From D towards DQG, one inequality at a time: FNS with N–S at 2.3 Å, (8e, 6o)

The model geometry is Cs, with these bond lengths in Å: N–F 1.38; N–S 1.56. Angle: S–N–F 113°. From there N–S is set to 2.3 Å, the pieces moving rigidly. H is the Coulomb Hamiltonian of 8 electrons in the 6 natural orbitals of a ¹A′ CASSCF/cc-pVDZ solution, with 12 inner orbitals (11 a′, 1 a″) kept full. This finite model is defined by its integrals in double precision, and its lower bounds say nothing about the continuum.

Orbitals (Cs labels; main atomic weights):
1 (a″): F 2pπ
2 (a′): mainly s; N 2s 51%, S 3s 39%
3 (a′): σ(N–S); N 2p 51%, S 3p 47%
4 (a″): π(N–S); S 3p 51%, N 2p 47%
5 (a″): π*(N–S); S 3p 49%, N 2p 48%
6 (a′): σ*(N–S); S 3p 51%, N 2p 44%

The determinant Φ with occupations |222200⟩ lies at −551.0634 hartree. E is H's lowest singlet eigenvalue, in millihartree (mEh) from there, and −E will be called the correlation energy. Starting from the D lower bound, how much does each short violated inequality of type Q or G buy?

Energy bounds are rounded outwards (lower ones down, upper ones up). The gaps and percentages that follow come from the printed numbers.

⟨H⟩ is linear in the one- and two-electron density matrices (the moments), so its minimum under conditions that every state obeys is a lower bound, here certified in interval arithmetic. The minimizing moments are called the optimum. With annihilators a, occupations n = a†a and their total N, ⟨B†B⟩ ≥ 0 for any linear combination B of monomials aa (D), a†a† (Q) or a†a (G). The moments are spin-invariant, and obey the sum rules ⟨X(N − 8)⟩ = ⟨XS_z⟩ = 0 for X = 1 or a†a.

Full CI (57 ¹A′ functions) gives a state Ψ with the leading weights |222200⟩ 0.600, |222020⟩ 0.216, |221111⟩ 0.072, |220202⟩ 0.062, |220022⟩ 0.047, |202202⟩ 0.00076 and occupations 2.000, 1.997, 1.709, 1.400, 0.601, 0.294. Ψ proves E ≤ −221.18 and is numerically exact, so a lower bound's gap to that is its own slack. D gives E ≥ −4259.8, a gap of 1826% of the correlation energy, and DQG gives E ≥ −227.12 (2.7%, in 0.05 s). Each step below finds a few monomials that expose a violation in the last optimum, imposes the condition on all their combinations (a small block of its matrix), and minimizes again. Progress is given as a share of the way from D to DQG. Moments are uncertified, and those of the D optimum include the occupations 3.927, 3.664, 0.224, 0.027, 0.046, 0.112.

Step 1. The optimum violates G on orbitals 1 [F 2pπ] and 2 [mainly s]. For B = a†₁↑a₂↓, B†B = (1−n₁↑)n₂↓ = n₂↓ − n₁↑n₂↓ has the rounded mean 0.000 in Ψ, but −5.370 in that optimum. Then E ≥ −2729.1, up by 1530.7, and 38% of the way.

Step 2. The optimum violates G on orbital 2 [mainly s]. For B = a†₂↑a₂↓, B†B = (1−n₂↑)n₂↓ = n₂↓ − n₂↑n₂↓ has the rounded mean 0.000 in Ψ, but −1.964 in that optimum. Then E ≥ −2674.6, up by 54.5, and 39% of the way.

Step 3. The optimum violates G on orbitals 1 [F 2pπ] and 3 [σ(N–S)]. For B = a†₁↑a₃↓, B†B = (1−n₁↑)n₃↓ = n₃↓ − n₁↑n₃↓ has the rounded mean 0.000 in Ψ, but −4.091 in that optimum. Then E ≥ −2528.8, up by 145.8, and 43% of the way.

Step 4. The optimum violates G on orbitals 1 [F 2pπ] and 4 [π(N–S)]. For B = a†₁↑a₄↓, B†B = (1−n₁↑)n₄↓ = n₄↓ − n₁↑n₄↓ has the rounded mean 0.000 in Ψ, but −3.232 in that optimum. Then E ≥ −2375.2, up by 153.6, and 47% of the way.

Step 5. The optimum violates G on orbitals 1 [F 2pπ] and 6 [σ*(N–S)]. For B = a†₁↑a₆↓, B†B = (1−n₁↑)n₆↓ = n₆↓ − n₁↑n₆↓ has the rounded mean 0.000 in Ψ, but −1.791 in that optimum. Then E ≥ −2327.6, up by 47.6, and 48% of the way.

Step 6. The optimum violates G on orbitals 2 [mainly s], 3 [σ(N–S)] and 6 [σ*(N–S)]. Take B₁ = a†₆↑a₃↑ and B₂ = a†₂↑a₃↑.
rounded mean of | Ψ | after step 5
B₁†B₁ = n₃↑(1−n₆↑) = n₃↑ − n₃↑n₆↑ | 0.832 | −0.115
B₂†B₂ = (1−n₂↑)n₃↑ = n₃↑ − n₂↑n₃↑ | 0.002 | −0.356
B₁†B₂ = −n₃↑a†₂↑a₆↑ | −0.001 | −1.057
The last column's −0.356 for B₂ is already impossible, and the cross term makes it worse. For B = B₁ + B₂, ⟨B†B⟩ = −0.115 − 0.356 − 2×1.057 = −2.585, against 0.832 in Ψ. Then E ≥ −2288.7, up by 38.9, and 49% of the way.

Step 7. The optimum violates Q on orbital 1 [F 2pπ]. For B = a†₁↑a†₁↓, B†B = (1−n₁↑)(1−n₁↓) = 1 − n₁↑ − n₁↓ + n₁↑n₁↓ has the rounded mean 0.000 in Ψ, but −0.898 in that optimum. Then E ≥ −2172.1, up by 116.6, and 52% of the way.

Step 8. The optimum violates G on orbitals 3 [σ(N–S)] and 5 [π*(N–S)]. For B = a†₃↑a₅↓, B†B = (1−n₃↑)n₅↓ = n₅↓ − n₃↑n₅↓ has the mean 0.063 in Ψ, but −1.030 in that optimum. Then E ≥ −2144.0, up by 28.1, and 52% of the way.

Step 9. The optimum violates G on orbitals 2 [mainly s], 3 [σ(N–S)] and 4 [π(N–S)]. Take B₁ = a†₂↑a₄↓ and B₂ = a†₃↑a₄↓.
rounded mean of | Ψ | after step 8
B₁†B₁ = (1−n₂↑)n₄↓ = n₄↓ − n₂↑n₄↓ | 0.001 | −0.334
B₂†B₂ = (1−n₃↑)n₄↓ = n₄↓ − n₃↑n₄↓ | 0.063 | −0.378
B₁†B₂ = −n₄↓a†₃↑a₂↑ | 0.000 | 0.950
The last column's −0.378 for B₂ is already impossible, and the cross term makes it worse. For B = B₁ − B₂, ⟨B†B⟩ = −0.334 − 0.378 − 2×0.950 = −2.612, against 0.064 in Ψ. Then E ≥ −2109.0, up by 35.0, and 53% of the way.

Step 10. The optimum violates G on orbitals 2 [mainly s], 3 [σ(N–S)], 4 [π(N–S)] and 5 [π*(N–S)]. Take B₁ = a†₃↑a₄↓ and B₂ = a†₂↑a₅↓.
rounded mean of | Ψ | after step 9
B₁†B₁ = (1−n₃↑)n₄↓ = n₄↓ − n₃↑n₄↓ | 0.063 | 0.000
B₂†B₂ = (1−n₂↑)n₅↓ = n₅↓ − n₂↑n₅↓ | 0.001 | −0.136
B₁†B₂ = a†₄↓a₃↑a†₂↑a₅↓ = −a†₂↑a†₄↓a₅↓a₃↑ | 0.002 | 0.656
The last column's −0.136 for B₂ is already impossible, and the cross term makes it worse. For B = B₁ − B₂, ⟨B†B⟩ = 0.000 − 0.136 − 2×0.656 = −1.448, against 0.060 in Ψ. Then E ≥ −2067.7, up by 41.3, and 54% of the way.

Some later steps, taken in the same way:
step | type | the block's lowest eigenvalue | E ≥ | of the way | gap over −E
15 | G | −0.89 | −1958.6 | 57% | 786%
20 | Q | −0.58 | −1724.0 | 63% | 679%
30 | G | −0.40 | −1598.4 | 66% | 623%
40 | Q | −0.32 | −1501.1 | 68% | 579%

At step 10, withdrawing the block of step 1, 2, 3, 4, 5, 6, 7, 8, 9 or 10 would cost 317.7, 252.6, under 0.1, under 0.1, under 0.1, 117.8, 188.1, 0.4, under 0.1 or 41.3 mEh. After step 40, the whole matrices still have an eigenvalue of −0.61 in Q and −2.6 in G.